Random pinning in a harmonic two-sublattice square lattice: the zero-point energy

Atoms of mass 1 (A) and 1/2 (B) on the infinite two-sublattice square lattice (A and B sites alternate as on a chessboard) have one displacement x each. An A site (1/2 of all) has 4 neighbours, and a B site has 4 neighbours. A bond costs ½K(x_i − x_j)², with K = 1, and each site has a tether 2x². Independently, with probability 1/4, each tether has its stiffness multiplied by 4.
Bound the quantum ground-state energy per atom, e, with ħ = 1.

Bounds and ranges, including those in percent, are rounded outwards (lower ends down, upper ends up). Gaps and other percentages come from the printed bounds.

Let ξ = 1 or 4 be the factor on a tether's stiffness, so that ξ_k = ⟨ξᵏ⟩ = 7/4, 19/4, 67/4, 259/4. With D the force-constant matrix in mass-weighted coordinates, e = ½ tr √D per atom. This is 1.693538 to 1.693539 if every ξ = 1, and 2.695874 to 2.695875 if every ξ = 4. It is jointly concave in the ξ's and, as a trace norm, jointly convex in their square roots. By Jensen's inequality, the uniform crystal with ξ = 7/4 gives e ≤ 1.9936, and that with ξ = 25/16 = ⟨√ξ⟩² gives e ≥ 1.9231. Raising one ξ lowers D^(−1/2), and with it the slope of e in any other, so e is also concave in the probability. Two pure domains thus give e ≥ 3/4 × 1.693538 + 1/4 × 2.695874 ≥ 1.9441.

At most μ₀ = 1 mode per atom can have ω > 0. The moments μ_k = tr Dᵏ per atom are sums over closed walks on the atoms. Staying has the weight (4 + 4ξ)/m on A and (4 + 4ξ)/m on B, and stepping along a bond −K/m. Using one tether j times brings a factor ξ_j:
μ₁ = 6 + 6ξ₁ = 33/2
μ₂ = 48 + 80ξ₁ + 40ξ₂ = 378
μ₃ = 432 + 1008ξ₁ + 864ξ₂ + 288ξ₃ = 11124
μ₄ = 4112 + 12288ξ₁ + 14336ξ₂ + 512ξ₁² + 8704ξ₃ + 2176ξ₄ = 381968

Now 2e sums ω over the modes, and μ_k sums ω²ᵏ. By Hölder's inequality, e ≤ ½√(μ₀μ₁) ≤ 2.0311 and e ≥ ½√(μ₁³/μ₂) ≥ 1.7236. Polynomials that are nonnegative for ω ≥ 0 and have no odd power beyond ω, summed over the modes, do better:
(ω − 3)²(ω − 6)²(ω² + 18ω + 99) = ω⁶ − 108ω⁴ + 6075ω² − 26244ω + 32076 ≥ 0, so 52488e ≤ 32076μ₀ + 6075μ₁ − 108μ₂ + μ₃, or e ≤ 1.9550.
ω(ω − 4)²(ω − 6)²(31ω³ + 620ω² + 4444ω + 12000) = 31ω⁸ − 3368ω⁶ + 137968ω⁴ − 3200256ω² + 6912000ω ≥ 0, so 13824000e ≥ 3200256μ₁ − 137968μ₂ + 3368μ₃ − 31μ₄, or e ≥ 1.9008.

Such polynomials with n double roots need the moments up to μ_2n, and the best roots are Gauss nodes. The moments are exact, from an expansion in the fluctuations of ξ with the listed number of terms.
n | μ_2n/μ_(2n−1) | terms | e ≥ | e ≤ | gap/upper bound | seconds from n − 1 to n
2 | 34.3 | 44 | 1.907 | 1.954 | 2.4% | 0.003
3 | 38.8 | 140 | 1.94247 | 1.94514 | 0.14% | 0.003
4 | 40.0 | 420 | 1.944713 | 1.944917 | 0.010% | 0.006
5 | 40.2 | 1220 | 1.944820 | 1.944903 | 0.0043% | 0.008
6 | 40.3 | 3464 | 1.944888 | 1.944898 | 0.00051% | 0.03
In all, 1.944888 ≤ e ≤ 1.944898.

The random mixture lies 0.039% to 0.040% above two pure domains. At other probabilities, with n = 12:
probability | μ₁ | μ₂ | e ≥ | e ≤ | excess over domains
0.1 | 13.8 | 252 | 1.794147 | 1.794148 | 0.020% to 0.021%
0.5 | 21 | 588 | 2.195725 | 2.195726 | 0.046% to 0.047%
0.75 | 25.5 | 798 | 2.446044 | 2.446045 | 0.030% to 0.031%
0.9 | 28.2 | 924 | 2.596000 | 2.596001 | 0.013% to 0.014%